Moment hierarchy for a compass-type model on the maple-leaf lattice, K = (1, 1, 1)

Spins 1/2 with Pauli matrices σ = (X, Y, Z) sit on the infinite maple-leaf lattice (3⁴.6). Its 2D cell has six sites (A1 to A6), and A4(0,−1) is A4 shifted by (0,−1) cells. Each cell's 15 bonds form three symmetry classes:
class 1, K₁ = 1: x-bonds A1–A2, A1–A6, A2–A6, A3–A4, A3–A5, A4–A5 (making triangles)
class 2, K₂ = 1: y-bonds A1–A4(0,−1), A2–A3, A5–A6(−1,0) (making dimers)
class 3, K₃ = 1: x-bonds A1–A3(0,−1), A1–A5(1,0), A2–A4(0,−1), A2–A5, A3–A6, A4–A6(−1,0) (making hexagons)
H = Σ K σᵞᵢσᵞⱼ counts each bond once. Here γ is the bond's own axis. Bound the ground-state energy per site, e.

Bounds and proved ranges are rounded outwards (lower ends down, upper ends up). Gaps and percentages come from the printed numbers.

Let k₁, k₂, k₃ be the means of ⟨σᵞσᵞ⟩ over each class. Then e = k₁ + 0.5 k₂ + k₃. A site's half of its bonds splits by axis into anticommuting sums, with norms (2, 0.5) at A1. Their squares add, so e ≥ −√(2² + 0.5²) ≥ −2.0616.

Any state bounds e from above. These repeat a unit along the given cell vectors, perhaps with commuting or disjoint gates on top, so that interval arithmetic can evaluate them on the infinite lattice.
optimized unit | repeated by | e ≤
twelve unentangled spins | (1,2) (1,0) | −1.3333
twelve spins with 30 commuting gates exp(−iθSᶻSᶻ), one a bond, in local axes | (1,2) (1,0) | −1.3850
one 16-site and one 8-site cluster | (2,0) (1,2) | −1.3739
one 12-site cluster joined by three 4-site gates | (1,2) (1,0) | −1.3851

The matrix ⟨P†Q⟩ over any list of operators is positive semidefinite in every state. A ground state averaged over symmetries keeps its energy, so entries can be equated under translations and 6 point operations, and many vanish or coincide by spin symmetries and time reversal. Optimizing over the remaining entries, or moments, is a semidefinite program, whose dual certificate is verified in interval arithmetic. The list is centred on A1, with 1 included, and reach is the sum of an operator's sites' distances from the centre, in bonds. For example, with A1, A2, A4(0,−1), A3(0,−1) as sites 0 to 3, the matrix's real part includes
P \ Q | X₀ | X₁ | X₃ | iZ₀Y₂
X₀ | 1 | k₁ | k₃ | k₂
X₁ | k₁ | 1 | ⟨X₁X₃⟩ | 0
X₃ | k₃ | ⟨X₁X₃⟩ | 1 | 0
iZ₀Y₂ | k₂ | 0 | 0 | 1

rung | operators added (how many) | moments | e ≥ | relative gap to −1.3851 | uncertified k₁, k₂, k₃ | seconds
1 | X, Y, Z to reach 1 (18); H's own bond strings to reach 1 (5) | 10 | −1.5896 | 15% | −0.48, −0.34, −0.94 | <0.1
2 | X, Y, Z to reach 4 (147); H's own bond strings to reach 6 (60) | 360 | −1.4460 | 4.4% | −0.33, −0.42, −0.91 | 0.1
3 | other Pauli strings on bonds to reach 4 (216) | 549 | −1.4124 | 2.0% | −0.33, −0.31, −0.92 | 0.3
4 | products of spins two steps apart to reach 2 (135) | 981 | −1.3956 | 0.76% | −0.33, −0.26, −0.94 | 0.7
5 | three-spin products to reach 2 (270) | 1367 | −1.3861 | 0.072% | −0.33, −0.21, −0.95 | 1
6 | H's own bond strings to reach 8 (104); other Pauli strings on bonds to reach 7 (720); products of spins two steps apart to reach 4 (477); three-spin products to reach 6 (2214) | 6936 | −1.3856 | 0.036% | −0.33, −0.21, −0.95 | 100
Three-spin products live on connected triples.

Starting from rung 5's −1.3861, each group of operators is either dropped or extended by one shell, and the extensions' gains were used to choose rung 6:
operators | e ≥ if dropped | next reach (how many) | moments | e ≥ if extended
X, Y, Z | −1.3862 | 5 (219) | 1750 | −1.3861
H's own bond strings | −1.3873 | 7 (90) | 1713 | −1.3860
other Pauli strings on bonds | −1.3865 | 5 (384) | 1459 | −1.3861
products of spins two steps apart | −1.3862 | 3 (243) | 1558 | −1.3861
three-spin products | −1.3956 | 3 (675) | 1647 | −1.3859

Rung 6 raises the −2.0616 found by hand to −1.3856, with a separate certificate that isn't printed. So −1.3856 ≤ e ≤ −1.3851. Diagonalizing 12 sites with periods (1,2) (1,0) gives an uncertified −1.3857, which the lower bound rules out for the infinite lattice. Minimizing and maximizing a mean under rung 5 and e ≤ −1.3851 bounds it too.
symmetry-averaged mean | rung 6, uncertified | best trial state | proved range
k₁ | −0.328 | −0.328 | −0.331 to −0.323
k₂ | −0.210 | −0.206 | −0.244 to −0.184
k₃ | −0.953 | −0.954 | −0.965 to −0.936

At other values of K₂, rung 5 and a state with commuting gates, its repeating unit and angles chosen afresh for each row, give these bounds, beside the rung's uncertified means:
K₂ | e ≥ | e ≤ | relative gap | k₁ | k₂ | k₃
0.25 | −1.3366 | −1.3365 | 0.0075% | −0.33 | −0.05 | −1.00
0.5 | −1.3465 | −1.3463 | 0.015% | −0.33 | −0.10 | −0.99
0.75 | −1.3629 | −1.3625 | 0.029% | −0.33 | −0.16 | −0.97
1.25 | −1.4164 | −1.4138 | 0.18% | −0.32 | −0.27 | −0.92
1.5 | −1.4540 | −1.4488 | 0.36% | −0.32 | −0.33 | −0.89
2 | −1.5523 | −1.5365 | 1.0% | −0.30 | −0.46 | −0.79